Handy–Bessis bounds for the potential −0.5/r + 0.1r³ (three dimensions, ℓ = 1)

A particle in three dimensions has H = p² + V(r), with V = −0.5/r + 0.1r³ and ħ = 2m = 1. Its angular momentum is ℓ = 1. Bound the lowest level of this sector, E₀.

Bounds, including derived ones, are rounded outwards (lower ones down, upper ones up). Widths and widening factors come from the printed numbers.

The reduced radial function u obeys −u″ + Uu = Eu, with U = 2r⁻² − 0.5r⁻¹ + 0.1r³, and vanishes at the origin like r². The lowest state has no node, so μₜ = ∫rᵗ Gu dr, with G = r², are the moments of a positive measure. For a test function Gh, (H − E)Gh = GR with
  R = −h″ − 4r⁻¹h′ + (0.1r³ − 0.5r⁻¹ − E)h.
At E = E₀, ∫GRu dr = 0. Taking h = rᵗ gives
  0.1μₜ₊₃ − Eμₜ − 0.5μₜ₋₁ − t(t + 3)μₜ₋₂ = 0
With μ₀ = 1, in terms of E, μ₁, μ₋₁ and μ₂,
  μ₃ = 10E + 5μ₋₁
  μ₄ = 5 + 10Eμ₁ + 40μ₋₁
  μ₅ = 100 + 5μ₁ + 10Eμ₂
  μ₆ = 100E² + 180μ₁ + 50Eμ₋₁ + 5μ₂

Their Hankel matrix must be positive, also when weighted by r⁻¹. For instance,
  μ₁μ₃ − μ₂² = 10Eμ₁ + 5μ₁μ₋₁ − μ₂² ≥ 0
  μ₂μ₄ − μ₃² = −100E² + 5μ₂ − 100Eμ₋₁ + 10Eμ₁μ₂ + 40μ₂μ₋₁ − 25μ₋₁² ≥ 0
Where that fails, some h has R > 0, which the integral above forbids at E₀. At E = 1.6,
  h = r³ + 100r² − 800r + 1630
  h′ = 3r² + 200r − 800
  h″ = 6r + 200
  R = 0.1r⁶ + 10r⁵ − 80r⁴ + 161.4r³ − 160.5r² + 1212r − 3208 + 2385r⁻¹
R is positive for r > 0, with minimum 54 at r ≈ 1.56. As h > 0 too, the local energy E + R/h exceeds E, and E₀ > 1.6 (Barta).
At E = 2.8,
  h = r⁵ + 200r⁴ − 2100r³ + 6000r² + 1300r − 18200
  h′ = 5r⁴ + 800r³ − 6300r² + 12000r + 1300
  h″ = 20r³ + 2400r² − 12600r + 12000
  R = 0.1r⁸ + 20r⁷ − 210r⁶ + 597.2r⁵ − 430.5r⁴ + 3920r³ − 21350r² + 31160r − 9690 + 3900r⁻¹
R is positive for r > 0, with minimum 59 at r ≈ 2.68. Here h changes sign at r ≈ 3.26. Kept only where h < 0, so that hR < 0, the test function is a trial state of energy below E, so E₀ < 2.8.
The table has the best bounds found as more moments are used, each with an exactly checked h. Diagonalization guides the search for E. The interval's width is relative to the first excitation energy in this sector, E₁ − E₀ ≈ 2.62.

moments up to | matrix size | E₀ | width | seconds
r⁴ | 3 | none | — | 0.01
r⁶ | 4 | ≥ 1.78 | — | 0.02
r⁸ | 5 | [2.08, 2.64] | 0.21 | 0.02
r¹⁰ | 6 | [2.102, 2.192] | 0.034 | 0.03
r¹² | 7 | [2.1717, 2.190] | 0.0070 | 0.03
r¹⁴ | 8 | [2.1740, 2.1768] | 0.0011 | 0.04
r¹⁶ | 9 | [2.17571, 2.17610] | 1.5×10⁻⁴ | 0.05
r²⁰ | 11 | [2.175878, 2.1758932] | 5.8×10⁻⁶ | 0.08
r²⁴ | 13 | [2.17589067, 2.17589109] | 1.6×10⁻⁷ | 0.1

With moments up to r¹⁰: leaving out the matrix weighted by r⁻¹ widens the interval to [2.099, 2.192], by a factor of 1.03. Any positive factor may multiply both the measure and the test function, which changes the recursion. With moments up to r¹⁰, and factors scaled to the diagonalized state's size:

factor | E₀ | width
exp(−0.5r) | [2.160, 2.218] | 0.022
exp(−1.3r) | [2.146, 2.187] | 0.016
exp(−3r) | [2.12, 2.190] | 0.027
exp(−0.1r²) | [2.1723, 2.187] | 0.0056
exp(−0.3r²) | [2.17571, 2.17627] | 2.1×10⁻⁴
exp(−0.8r²) | [−180.5, 2.36] | 70

With the factor exp(−0.3r²),
  R = −h″ + (1.2r − 4r⁻¹)h′ + (0.1r³ − 0.36r² + 3 − 0.5r⁻¹ − E)h
  0.1μₜ₊₃ − 0.36μₜ₊₂ + [0.6(2t + 5) − E]μₜ − 0.5μₜ₋₁ − t(t + 3)μₜ₋₂ = 0
At E = 2.172,
  h = r⁵ − 8r⁴ − 3r³ + 92r² − 155r + 1220
  h′ = 5r⁴ − 32r³ − 9r² + 184r − 155
  h″ = 20r³ − 96r² − 18r + 184
  R = 0.1r⁸ − 1.16r⁷ + 2.58r⁶ + 17.108r⁵ − 94.144r⁴ + 128.516r³ + 83.276r² − 306.34r + 167.66 + 10r⁻¹
R is positive for r > 0, with minimum 0.73 at r ≈ 1.35. Also h > 0, so E₀ > 2.172.
At E = 2.184,
  h = r³ − 4.4r² + 5.6r − 47
  h′ = 3r² − 8.8r + 5.6
  h″ = 6r − 8.8
  R = 0.1r⁶ − 0.8r⁵ + 2.144r⁴ − 2.3r³ + 2.2696r² − 4.5104r + 2.848 + 1.1r⁻¹
R is positive for r > 0, with minimum 0.045 at r ≈ 1.65. Here h changes sign at r ≈ 5.11, so E₀ < 2.184.

moments up to | E₀ with this factor | width | seconds
r⁴ | ≤ 11.8 | — | 0.02
r⁶ | [2.03, 2.182] | 0.058 | 0.02
r⁸ | [2.1732, 2.1806] | 0.0028 | 0.02
r¹⁰ | [2.17571, 2.17627] | 2.1×10⁻⁴ | 0.03
r¹² | [2.175860, 2.175898] | 1.5×10⁻⁵ | 0.04
r¹⁴ | [2.17589052, 2.1758947] | 1.6×10⁻⁶ | 0.05
r¹⁶ | [2.17589077, 2.17589100] | 8.8×10⁻⁸ | 0.06

Perturbation theory about the Coulomb potential −5.2/r, whose lowest state is r² exp(−1.3r), multiplies that state by 1 + h₁ + h₂ + …, with
  h₁ = (309777r − 31500r² − 9100r³ − 2535r⁴)/263640
Its partial sums, of the terms as rounded, compare with the best bounds on E₀ as follows.

order | energy term | sum | (sum − nearer bound)/(E₁ − E₀)
0 and 1 | ≈ 2.560 | 2.560 | 0.15
2 | ≈ −1.793 | 0.767 | −0.54
3 | ≈ 21.677 | 22.444 | 7.7
4 | ≈ −539.583 | −517.139 | −200

Let E* be the lowest level for ℓ = 2. With test functions r³ exp(−0.3r²) h,
  R = −h″ + (1.2r − 6r⁻¹)h′ + (0.1r³ − 0.36r² + 4.2 − 0.5r⁻¹ − E)h
  0.1μₜ₊₃ − 0.36μₜ₊₂ + [0.6(2t + 7) − E]μₜ − 0.5μₜ₋₁ − t(t + 5)μₜ₋₂ = 0
  μ₃ = −42 + 10E + 5μ₋₁ + 3.6μ₂
  μ₄ = −146.2 + 36E − 54μ₁ + 10Eμ₁ + 78μ₋₁ + 12.96μ₂
  μ₅ = −386.32 + 129.6E − 189.4μ₁ + 36Eμ₁ + 280.8μ₋₁ − 19.344μ₂ + 10Eμ₂
At E = 3.404,
  h = r⁵ − 8r⁴ + 2r³ + 57r² − 99.3r + 1106
  h′ = 5r⁴ − 32r³ + 6r² + 114r − 99.3
  h″ = 20r³ − 96r² + 12r + 114
  R = 0.1r⁸ − 1.16r⁷ + 3.08r⁶ + 11.776r⁵ − 75.718r⁴ + 109.14r³ + 71.012r² − 274.7028r + 132.026 + 42.8r⁻¹
R is positive for r > 0, with minimum 0.11 at r ≈ 2.69. Also h > 0, so E* > 3.404.
At E = 3.42,
  h = r³ − 3r² + 1.3r − 61.6
  h′ = 3r² − 6r + 1.3
  h″ = 6r − 6
  R = 0.1r⁶ − 0.66r⁵ + 1.21r⁴ − 2.248r³ + 12.136r² − 19.926r − 6.698 + 23r⁻¹
R is positive for r > 0, with minimum 0.052 at r ≈ 1.83. Here h changes sign at r ≈ 5.11, so E* < 3.42.
Moments up to r¹⁶ put E* in [3.40547647, 3.40547680], and E* − E₀ in [1.22958547, 1.22958603].